Deep tunnelling of SiD₃ in 3-silylpyrrole

The SiD₃ group of 3-silylpyrrole (SMILES [SiH3]c1cc[nH]c1) turns about its Si–C bond. In cm⁻¹, on 2π-periodic functions,

H = −1.74 d²/dφ² + V, V = 170(1 − cos 3φ)/2 + 6(1 − cos 6φ)/2.

V was fitted to MP2/def2-TZVP energies along a relaxed scan, and F = 1.74 comes from the reduced moment of inertia; the rounded numbers define H.

The ground state, of energy E₀, has period 2π/3. The lowest level whose state gains a phase exp(2πi/3) over that angle lies higher by δ. Bound δ without subtracting two energies. All claims are about this model, not about experiment.

Bounds on E₀, δ and the integrals M and R are rounded outwards (lower ones down, upper ones up), but the tabulated q± and ψ± to the nearest. Ratios, percentages and bounds on δ come from the printed numbers.

Put θ = 3φ, let ψ be the ground state, and write M = ∫ψ² dθ and R = ∫ψ⁻² dθ over one period. Write the other state as fψ, with f(θ + 2π) = exp(2πi/3)f(θ). Then δ = min 15.66∫ψ²|f′|²/∫ψ²|f|². Over any period f changes by √3|f|, so by Cauchy–Schwarz 3|f|² ≤ R∫ψ²|f′|², and δ ≥ 46.98/(MR). Since 4·6 < 170, V rises all the way from θ = 0 to π, and ψ falls. Now try f = 1 + (exp(2πi/3) − 1)t, with t(θ) = R⁻¹∫₀^θ ψ⁻². It has |f|² = 1 − 3t(1 − t), and ψ²t ≤ θ/R up to π, so ∫ψ²|f|² ≥ M − 3π²/R and δ ≤ 46.98/(MR − 3π²).

A rough E₀ is enough. With c = cos θ, exp(1.6c) has local energy 50.9104 − 59.944c + 34.0896c² ≥ 24.5, which is Barta's lower bound. The state cos^6(θ/2) has ⟨c⟩ = 6/7 and energy 15.66·6²/44 + 170/14 + 6·13/(7·8) ≈ 12.81 + 12.14 + 1.39. So 24.5 ≤ E₀ ≤ 26.4.

Start at the barrier top with ψ = 1, ψ′ = 0, and follow ψ″ = qψ, q = (V − E₀)/15.66, into the well. By Sturm's comparison a larger q makes ψ larger. On 6 steps of 30°, use q₊ = (max V − 24.5)/15.66 or q₋ = (min V − 26.4)/15.66, with values of ψ± at each step's end:

θ | V | q₋ | q₊ | ψ₋ | ψ₊
180° to 150° | 170.0 to 160.1 | 8.538 | 9.291 | 2.42 | 2.57
150° to 120° | 160.1 to 132.0 | 6.743 | 8.660 | 9.52 | 11.7
120° to 90° | 132.0 to 91.0 | 4.125 | 6.865 | 31.0 | 48.8
90° to 60° | 91.0 to 47.0 | 1.315 | 4.246 | 72.8 | 162
60° to 30° | 47.0 to 12.9 | −0.8628 | 1.437 | 114 | 386
30° to 0° | 12.9 to 0.0 | −1.686 | −0.7415 | held | 621

The first entries are cosh(2.922π/6) and cosh(3.048π/6). ψ₋ is held constant from the step on which it would turn down, since the true ψ keeps rising. Integrating exactly, M ≤ 2∫ψ₊² ≤ 370000 and R ≤ 2∫ψ₋⁻² ≤ 0.689, which already proves δ ≥ 0.000184 cm⁻¹. The table refines the steps, and its starred rows use 26.193 ≤ E₀ ≤ 26.195, from 9 plane waves and a Schur complement.

steps | M | R | δ | upper/lower | time
6 | [26600, 370000] | [0.657, 0.689] | [0.000184, 0.00270] | 15 | 1 ms
20 | [71400, 173000] | [0.6591, 0.6687] | [0.000406, 0.000999] | 2.5 | 2 ms
100 | [96700, 130000] | [0.6604, 0.6659] | [0.000542, 0.000737] | 1.36 | 8 ms
500 | [102000, 123000] | [0.6607, 0.6655] | [0.000573, 0.000698] | 1.22 | 30 ms
2500 | [103000, 122000] | [0.6608, 0.6654] | [0.000578, 0.000691] | 1.20 | 200 ms
2500* | [105500, 106140] | [0.664864, 0.664908] | [0.0006656, 0.0006701] | 1.0068 | 200 ms
20000* | [105771, 105866] | [0.6648812, 0.6648908] | [0.00066743, 0.00066833] | 1.0013 | 1.3 s

At 2500 steps the rough E₀ accounts for 96% of ln(upper/lower). In the end E₀ is known to 0.002 cm⁻¹ and δ to 9.0×10⁻⁷, or 0.13% of itself; subtraction would need both levels to 9 digits (uncertified, it gives 0.00066776). Half a tunnelling period of the SiD₃ group in 3-silylpyrrole is about 2.5×10⁻⁸ s. Mathieu's deep-well formula 93.96·√(2/π)·s^(3/4)·exp(−4√s), with s = 170/15.66 ≈ 10.8557 and the term 6(1 − cos 6φ)/2 ignored, gives 0.000847, or 1.27 times the lower bound.

Gaps and ratios use the printed bounds unless stated. Intermediate decimals and uncertified values are each rounded from full precision. The final bounds are the row with 20000 steps, and the worked staircase is the first row.